Rydberg blockade on a 7-site fragment of the face-centred cubic lattice, at detuning Δ = 1

Among 7 atoms, the blockaded pairs are 1–2, 2–3, 2–4, 2–5, 2–6, 2–7, 3–5, 3–7, 4–6, 4–7, 5–7, 6–7. No such pair may be doubly excited. In units of half the Rabi frequency, H = −Σ σˣᵢ − Δk on the allowed configurations, where k counts excited atoms and Δ = 1. Bound the lowest energy E₀.

Bounds, including those on Hψ/ψ, ⟨k⟩ and the cliques' levels, are rounded outwards (lower ones down, upper ones up). Widths come from the printed bounds.

Keeping the blockade only inside the cliques {1}, {2,3,5,7}, {4,6} enlarges the space, which can only lower the energy. Each clique is then a superatom whose drive grows as √size, with lowest level −(1 + √(1 + 4×4))/2 > −2.562, −(1 + √(1 + 4×2))/2 = −2 and −(1 + √(1 + 4×1))/2 > −1.619, so E₀ ≥ −2.562 − 2 − 1.619 = −6.181.

Off-diagonal elements are ≤ 0, so E₀ ≥ min Hψ/ψ for any ψ > 0 (Barta). The N(k) configurations with k excitations leave at most F(k) atoms free to be excited. Take ψ = 0.86ᵏ. Then Hψ/ψ (last column) is lowest for an excited set that leaves the most free:
k | N | such a set | its free atoms | F | −k/0.86 − k − 0.86F ≥
0 | 1 | {} | {1…7} | 7 | −6.02
1 | 7 | {1} | {3…7} | 5 | −6.47
2 | 9 | {1,3} | {4,6} | 2 | −6.05
3 | 4 | {1,3,4} | {} | 0 | −6.49
So this ψ gives E₀ ≥ −6.49. From above, ψ = 1.2ᵏ weights the rows by N×1.44ᵏ ≈ 1, 10.1, 18.7, 11.9. The unrounded weights give ⟨k⟩ ≥ 1.996, so E₀ ≤ −(1 + 2/1.2)⟨k⟩ ≤ −5.32.

Now let ψ be any function of k. Barta gives E₀ ≥ −6.26 if every ratio r(k) = ψ(k+1)/ψ(k) has F(k)r(k) ≤ 6.26 − k − k/r(k−1). Rounding each down:
  r(0) = 6.26/7 → 0.894
  r(1) = (6.26 − 1 − 1/0.894)/5 → 0.828
  r(2) = (6.26 − 2 − 2/0.828)/2 → 0.922
and finally 6.26 − 3 − 3/0.922 ≈ 0.0062 ≥ 0. This is a tridiagonal eigenproblem with squared off-diagonals (k+1)F(k) = 7, 10, 6. Rayleigh's upper bound replaces F(k) by its mean (k+1)N(k+1)/N(k), giving 7, 2²×9/7 ≈ 5.14, 3²×4/9 ≈ 4.00.

Or each excited atom brings its own factor:
atoms | neighbours | factor | true occupation ≈
1 | 1: {2} | 1.47 | 0.72
3, 4, 5, 6 | 3: {2,5,7} | 0.95 | 0.32
7 | 7: {2…6} | 0.32 | 0.01
2 | 2: {1,3…7} | 0.21 | 0.002
Of the 21 configurations, none is worse than the first of these three:
  {1,7} excited, none free: −2 − 1/1.47 − 1/0.32 ≥ −5.806
  {1} excited, {3…7} free: −1 − 1/1.47 − 4×0.95 − 0.32 ≥ −5.801
  none excited, all free: −1.47 − 0.21 − 4×0.95 − 0.32 ≥ −5.800
So E₀ ≥ −5.806, against −6.49 with one factor.

Barta's and Rayleigh's bounds, each optimized separately, with parameters counted after symmetry and widths relative to the 2.66531 that driving provably gains below −3:
  ψ(k), from the two tridiagonal eigenvalues (3 parameters): [−6.2578, −5.3678], 33%
  a factor per excited atom (4 parameters): [−5.7909, −5.6638], 4.8%
  × a function of k (6 parameters): [−5.7073, −5.6648], 1.6%
  × a factor per free atom (7 parameters): [−5.66604, −5.66531], 0.027%
  × second-neighbour pair factors (8 parameters): [−5.66532, −5.66531], <0.001%
  eigenvector (all 21 configurations): [−5.66532, −5.66531]

Elsewhere ψ(k) gives [−1.57, −1.43] at Δ = −4, [−4.59, −3.76] at Δ = 0, [−8.36, −7.59] at Δ = 2 and [−60.30, −60.19] at Δ = 20. For large Δ the ends approach −3Δ − 6/Δ and −3Δ − 4.00/Δ.